Bounds on the spin states of a ligand-centred triangle of ions of spin 3/2, 1/2 and 1/2

The cluster has seven orbitals and nine electrons, with model parameters in eV:
- ion A: orbitals d₁, d₂ and d₃ at ε = −3.8; U = 4, J = 0.8
- ions B and C: orbital d₁ at ε = 1; U = 4
- ligand L: orbitals x and y at ε = 0; no interaction
Each atom has Σ εᵢnᵢ + U Σ nᵢ↑nᵢ↓, plus Kanamori's (U − 5J/2)nᵢnⱼ − 2J Sᵢ·Sⱼ + J(c†ᵢ↑c†ᵢ↓cⱼ↓cⱼ↑ + h.c.) for each pair of its orbitals. The hopping −t Σσ (c†ᵢσ cⱼσ + h.c.) has t = 0.6 for A(d₁)–L(x); t = −0.3 for B(d₁)–L(x) and C(d₁)–L(x); t = 0.52 for B(d₁)–L(y); t = −0.52 for C(d₁)–L(y).

E(S) is this finite model's lowest energy with total spin S, measured from −4.6 eV, the rounded minimum without hopping. Which spin is lowest, and how much of the Hilbert space does a proof need?

Bounds are rounded outwards (lower ones down, upper ones up, after a tiny safety margin that can shift even round values). Differences and percentages come from the printed numbers.

Write n(s) for an atom with n electrons and spin s. The atomic multiplets used below are
- A: 2(1) at −6; 3(3/2) at −6.6; 3(1/2) at −4.2; 4(1) at −1.6
- B and C: 0(0) at 0; 1(1/2) at 1; 2(0) at 6
- L: 0 for any filling

Sort the states of spin S into classes by the multiplet on each atom, merging classes that differ by a symmetry of the bond pattern. If a state's parts have lengths xₖ, then ⟨H⟩ ≥ Σ fₖxₖ² − 2Σ τₖₗxₖxₗ, where fₖ is class k's atomic energy and τₖₗ, for l < k, is the norm of the hopping between two classes. So this comparison matrix's lowest eigenvalue bounds E(S) from below. H also conserves the parity of the electron count in each of {A(d₁), B(d₁), C(d₁), L(x), L(y)}, A(d₂) and A(d₃), so each parity sector can have its own matrix, and E(S) is at least the least of their bounds. Numerically a lowest state lies in (odd, odd, odd) for S = 1/2, 3/2 and 5/2. There the matrix has 24 classes for S = 1/2, 18 classes for S = 3/2 and five classes for S = 5/2, of which the table lists the main ones.

class | A B C L | f | τ to earlier rows, S = 1/2 | τ to earlier rows, S = 3/2 | τ to earlier rows, S = 5/2 | x² at the bound, S = 3/2 | true weight
1 | 3(3/2) 1(1/2) 1(1/2) 4(0) | 0 | – | – | – | 0.946 | 0.958
2 | 3(1/2) 1(1/2) 1(1/2) 4(0) | 2.4 | – | – | no such state | 0.001 | <10⁻⁵
3 | 3(3/2) 2(0) 0(0) 4(0) | 4 | no such state | – | no such state | 0.001 | 0.0003
4 | 4(1) 1(1/2) 0(0) 4(0) | 4 | – | – | no such state | 0.0009 | 0.00008
5 | 3(3/2) 2(0) 1(1/2) 3(1/2) | 5 | 0.849 to 1 | 0.849 to 1, 0.849 to 3 | 0.849 to 1 | 0.032 | 0.028
6 | 4(1) 1(1/2) 1(1/2) 3(1/2) | 5 | 0.600 to 1, 0.600 to 2, 0.949 to 4 | 0.600 to 1, 0.600 to 2, 0.949 to 4 | 0.600 to 1 | 0.017 | 0.013
7 | 2(1) 2(0) 1(1/2) 4(0) | 5.6 | 0.693 to 5 | 0.693 to 5 | no such state | 0.0005 | 0.00004
8 | 3(1/2) 2(0) 1(1/2) 3(1/2) | 7.4 | 0.849 to 2, 0.490 to 7 | 0.849 to 2, 0.490 to 7 | no such state | 0.00007 | <10⁻⁵
9 | 4(1) 2(0) 0(0) 3(1/2) | 9 | 0.600 to 4 | 0.600 to 3, 0.600 to 4 | no such state | 0.00006 | <10⁻⁵
10 | 3(3/2) 2(0) 2(0) 2(0) | 10 | no such state | 1.04 to 5 | no such state | 0.0003 | 0.0002
11 | 3(3/2) 2(0) 2(0) 2(1) | 10 | 0.849 to 5 | 0.849 to 5 | 0.849 to 5 | 0.0002 | <10⁻⁵
12 | 4(1) 2(0) 1(1/2) 2(0) | 10 | 0.693 to 5, 0.985 to 6, 0.490 to 8, 0.600 to 9 | 0.693 to 5, 0.985 to 6, 0.490 to 8, 0.600 to 9 | no such state | 0.0007 | 0.0001
13 | 4(1) 2(0) 1(1/2) 2(1) | 10 | 0.346 to 5, 0.735 to 6, 0.600 to 8, 0.735 to 9 | 0.600 to 5, 0.735 to 6, 0.490 to 8, 0.735 to 9 | 0.600 to 5, 0.735 to 6 | 0.0004 | 0.0002
14 | 4(1) 2(0) 2(0) 1(1/2) | 15 | 0.693 to 11, 0.794 to 12, 0.901 to 13 | 0.600 to 10, 0.548 to 11, 0.794 to 12, 0.901 to 13 | no such state | 0.00002 | <10⁻⁵
the rest | … | … | … | … | … | 0.00002 | <0.0001

With their entries unrounded, the whole matrices' lowest eigenvalues are at least −0.22492, −0.23512 and −0.21261. Next, keep all states below a cut in f. Alone they give an upper bound. Keeping their coupling to the rest, whose own block is replaced by floors from its comparison matrix, gives a lower bound. For S = 3/2 the cuts keep 2, 7, 50, 106 and 208 of 224 states. The last row is a verified diagonalization, and the others took 1.8 s in all.

method | E(1/2) | E(3/2) | E(5/2)
classes by charge alone | ≥ −0.30013 | ≥ −0.30182 | ≥ −0.21302
classes by multiplet | ≥ −0.22789 | ≥ −0.23804 | ≥ −0.21302
classes by multiplet and parity | ≥ −0.22492 | ≥ −0.23512 | ≥ −0.21261
cut at 1 eV | [−0.225, 0.001] | [−0.236, 0.001] | [−0.213, 0.001]
cut at 3 eV | [−0.225, 0.001] | [−0.236, 0.001] | [−0.213, 0.001]
cut at 6 eV | [−0.21916, −0.20882] | [−0.21822, −0.20915] | [−0.21168, −0.20754]
cut at 10 eV | [−0.21478, −0.20883] | [−0.21541, −0.20917] | [−0.21168, −0.20754]
cut at 16 eV | [−0.21444, −0.21443] | [−0.21500, −0.21499] | [−0.21168, −0.21167]
all states | [−0.214436, −0.214435] | [−0.214992, −0.214991] | [−0.211680, −0.211679]

For S = 3/2 the multiplet bound in the sector shown misses the last row's upper end by 0.020129 eV, or 9.4% of |E(3/2)|, which measures the gain from hopping. Making the true state's couplings between classes all negative changes nothing, so the slack comes from its parts not attaining the norms and floors. The ground state is a quartet, and the doublet is 0.555 to 0.557 meV higher. Given its upper bound, the rows down to the cut at 10 eV already exclude the other spins shown.

With every hopping scaled, the bound by multiplet and parity and a numerical eigenvector give these brackets.

factor | E(1/2) | E(3/2) | E(5/2) | width/|E(3/2)|
0.25 | [−0.01355, −0.01350] | [−0.01359, −0.01350] | [−0.01350, −0.01349] | 0.67%
0.5 | [−0.05457, −0.05392] | [−0.0552, −0.0539] | [−0.05382, −0.05375] | 2.4%
1.5 | [−0.534, −0.478] | [−0.586, −0.480] | [−0.4690, −0.4647] | 22%
2 | [−1.026, −0.840] | [−1.170, −0.848] | [−0.812, −0.800] | 38%